Weighted clusters for the spin-1/2 Heisenberg model on a partly diamond-decorated prismatic pentagonal lattice, J = (1, 1, 1, 1)

Spins 1/2 sit on the infinite prismatic pentagonal lattice with each bond of one kind replaced by a bonded pair of sites, each joined to both its ends. Its 2D cell has seven sites (A1, A2, B, C1 to C4), and C3(1,0) is C3 shifted by (1,0) cells. Each cell's 13 bonds form four symmetry classes:
class 1, J₁ = 1: A1–C1, A1–C2, A1–C3, A1–C4, A2–C1, A2–C2, A2–C3(1,0), A2–C4(1,0) (making one-dimensional strands)
class 2, J₂ = 1: C1–C2, C3–C4 (making dimers)
class 3, J₃ = 1: A1–B(0,−1), A2–B (original bonds, making three-site paths)
class 4, J₄ = 1: B–B(1,0) (original bonds, making chains)
H = Σ J Sᵢ·Sⱼ counts each bond once, with ħ = 1. Bound the ground-state energy per site, e.

Bounds are rounded outwards (lower ones down, upper ones up). Gaps and percentages come from the printed numbers.

Let c₁, c₂, c₃, c₄ be the means of ⟨S·S⟩ over each class. Then e = (8/7)c₁ + (2/7)c₂ + (2/7)c₃ + (1/7)c₄. Adding angular momenta shows 2c₃ + 2c₄ ≥ −3/2 on a four-arm star (B, A2, A1(0,1), B(1,0), B(−1,0)), 4c₁ + c₃ ≥ −7/4 on a five-arm star (A1, C1, C2, C3, C4, B(0,−1)) and 2c₁ + c₂ ≥ −3/4 on a triangle (A2, C1, C2). Multiplying by 1/14, 1/7 and 2/7 and summing gives e ≥ −0.5715.

Any state bounds e from above. These repeat a unit along the given cell vectors, perhaps with commuting or disjoint gates on top, so that interval arithmetic can evaluate them on the infinite lattice.
optimized unit | repeated by | e ≤
14 unentangled spins | (2,0) (1,−1) | −0.2795
14 spins with 26 commuting gates exp(−iθSᶻSᶻ), one a bond, in local axes | (2,0) (1,−1) | −0.4013
one 16-site and one 12-site cluster | (2,0) (0,2) | −0.4337
two 14-site clusters joined by two 4-site and two 3-site gates | (2,0) (1,−2) | −0.4483

For Anderson's cluster bound, spread one cell's total couplings, 8 for c₁, 2 for c₂, 2 for c₃ and 1 for c₄, over the matching terms in a cluster, to make an operator W. Averaged over its symmetry copies, ⟨W⟩ = 7e in the ground state, so e ≥ λ/7 for its lowest eigenvalue λ. The weights can be tuned, and other terms added with weights that cancel over equivalent places, since neither changes that average. These are six of 46 clusters tried with tuned weights, each the best trade-off of bound and simplicity in its size range, except V, picked as a weaker contrast:
I, a triangle with three of its four neighbours and one further site: A2, C1, C2, B, B(−1,0), C3(1,0), C4(1,0)
II, A1 with its five neighbours and three further sites: A1, B(0,−1), A2(0,−1), B(1,−1), B(−1,−1), C1, C2, C3, C4
III, A1 with its five neighbours and five further sites: A1, B(0,−1), A2(0,−1), B(1,−1), B(−1,−1), B(2,−1), B(−2,−1), C1, C2, C3, C4
IV, B with its four neighbours and eight further sites: B, A2, A1(0,1), B(1,0), B(−1,0), C1, C2, C1(0,1), C2(0,1), C3(1,0), C3(0,1), C4(1,0), C4(0,1)
V, A1 with its five neighbours and seven further sites: A1, B(0,−1), A2(0,−1), C1, C2, C3, C4, A2, A2(−1,0), B(1,−1), B(−1,−1), A1(1,0), A1(−1,0)
VI, B with its four neighbours and ten further sites: B, A2, A1(0,1), B(1,0), B(−1,0), B(2,0), B(−2,0), C1, C2, C1(0,1), C2(0,1), C3(1,0), C3(0,1), C4(1,0), C4(0,1)

The table has certified lower bounds on e, with the number of free weights in brackets. The gap is from a row's best bound to the best trial state's energy, relative to that energy's magnitude, 0.4483.
cluster | sites | bonds by class | equal weights | tuned weights | added pair terms | added four-site terms | gap | seconds
I | 7 | 4+2+1+1 | −0.5065 | −0.5065 (2) | −0.5065 (3) | −0.5065 (13) | 13% | <0.1
II | 9 | 4+2+2+2 | −0.5060 | −0.4853 (1) | −0.4853 (2) | −0.4853 (5) | 8.3% | 0.2
III | 11 | 4+2+2+4 | −0.5310 | −0.4805 (2) | −0.4788 (5) | −0.4788 (25) | 6.8% | 0.6
IV | 13 | 8+4+2+2 | −0.4781 | none free | none free | none free | 6.6% | 0.2
V | 13 | 8+2+4+2 | −0.5926 | −0.4823 (3) | −0.4718 (9) | not run | 5.2% | 1
VI | 15 | 8+4+2+4 | −0.4861 | −0.4747 (1) | −0.4742 (2) | not run | 5.8% | 5
On V, tuned weights close 76% of the gap from −0.5926 and added pair terms 7.3%.

Number the sites of VI from 1 to 15. Each row's terms share its weight evenly.
for | terms | equal weight | mean in a ground state of that W | tuned weight
c₁ | 2–8, 2–9, 2–12, 2–14, 3–10, 3–11, 3–13, 3–15 | 8 | −0.357 | 8
c₂ | 8–9, 10–11, 12–14, 13–15 | 2 | 0.250 | 2
c₃ | 1–2, 1–3 | 2 | −0.302 | 2
c₄ | 1–4, 1–5 | 0.5 | −0.203 | 0.8
c₄ | 4–6, 5–7 | 0.5 | −0.675 | 0.2
Equal weights let c₄ be −0.675 on 4–6 but −0.203 on the equivalent 1–4. Tuning gives these two terms the weights 0.10 and 0.40, and both means become −0.386 in a mixture of the tuned W's lowest states. For total Sᶻ = 3/2, 5/2, 7/2, 9/2, 11/2, W's lowest levels are −3.3233, −3.3233, −3.3233, −3.1179, −2.7517, and no other sector goes below the least of them. With these rounded weights, interval Cholesky factorization proves W ≥ −3.3233, so e ≥ −0.4748. The table's −0.4747 comes from a separate certificate, with the weights tuned to seven decimals.

That optimum still tells apart operators that the lattice makes equivalent. Added terms equalize the set below.
added terms | mean beforehand | weight
S·S on 1–6, 1–7 | 0.215 | −0.35
S·S on 4–5 | 0.230 | 0.35
The five earlier weights are now 8, 2, 2, 0.94, 0.06. With this rounding, W ≥ −3.3196, so e ≥ −0.4743, a gain of 0.0005. The table's −0.4742 comes from a separate certificate, with the weights tuned to seven decimals.

The best lower bound is the table's entry for V with added pair terms, whose certificate isn't printed. So −0.4718 ≤ e ≤ −0.4483, which is 0.1688 to 0.1923 below the unentangled state's −0.2795.
uncertified mean | optimum of cluster V | best trial state | difference × coefficient in e
c₁ | −0.2404 | −0.2282 | 0.0139
c₂ | −0.2086 | −0.2500 | −0.0118
c₃ | −0.2801 | −0.2365 | 0.0125
c₄ | −0.4018 | −0.3400 | 0.0088
The last column adds up to 0.0234, which differs from cluster V's gap of 0.0235 owing to rounding.

Reusing cluster IV, without added terms, at other values of J₄ gives these bounds, beside its uncertified means:
J₄ | e ≥ | c₁ | c₂ | c₃ | c₄
0.25 | −0.4366 | −0.36 | 0.25 | −0.31 | −0.34
0.5 | −0.4495 | −0.36 | 0.25 | −0.29 | −0.38
0.75 | −0.4634 | −0.36 | 0.25 | −0.28 | −0.40
1.25 | −0.4934 | −0.36 | 0.25 | −0.25 | −0.43
1.5 | −0.5091 | −0.36 | 0.25 | −0.24 | −0.44
2 | −0.5414 | −0.37 | 0.25 | −0.22 | −0.46
Used as a trial state at another J₄, the original ground state has energy e + ((1/7)c₄)(J₄ − 1), which can't be below that row's bound. Since e ≤ −0.4483, J₄ = 2 gives c₄ ≥ (−0.5414 + 0.4483)/(1/7) ≥ −0.652 and J₄ = 0.25 gives c₄ ≤ (−0.4366 + 0.4483)/(−3/28) ≤ −0.109.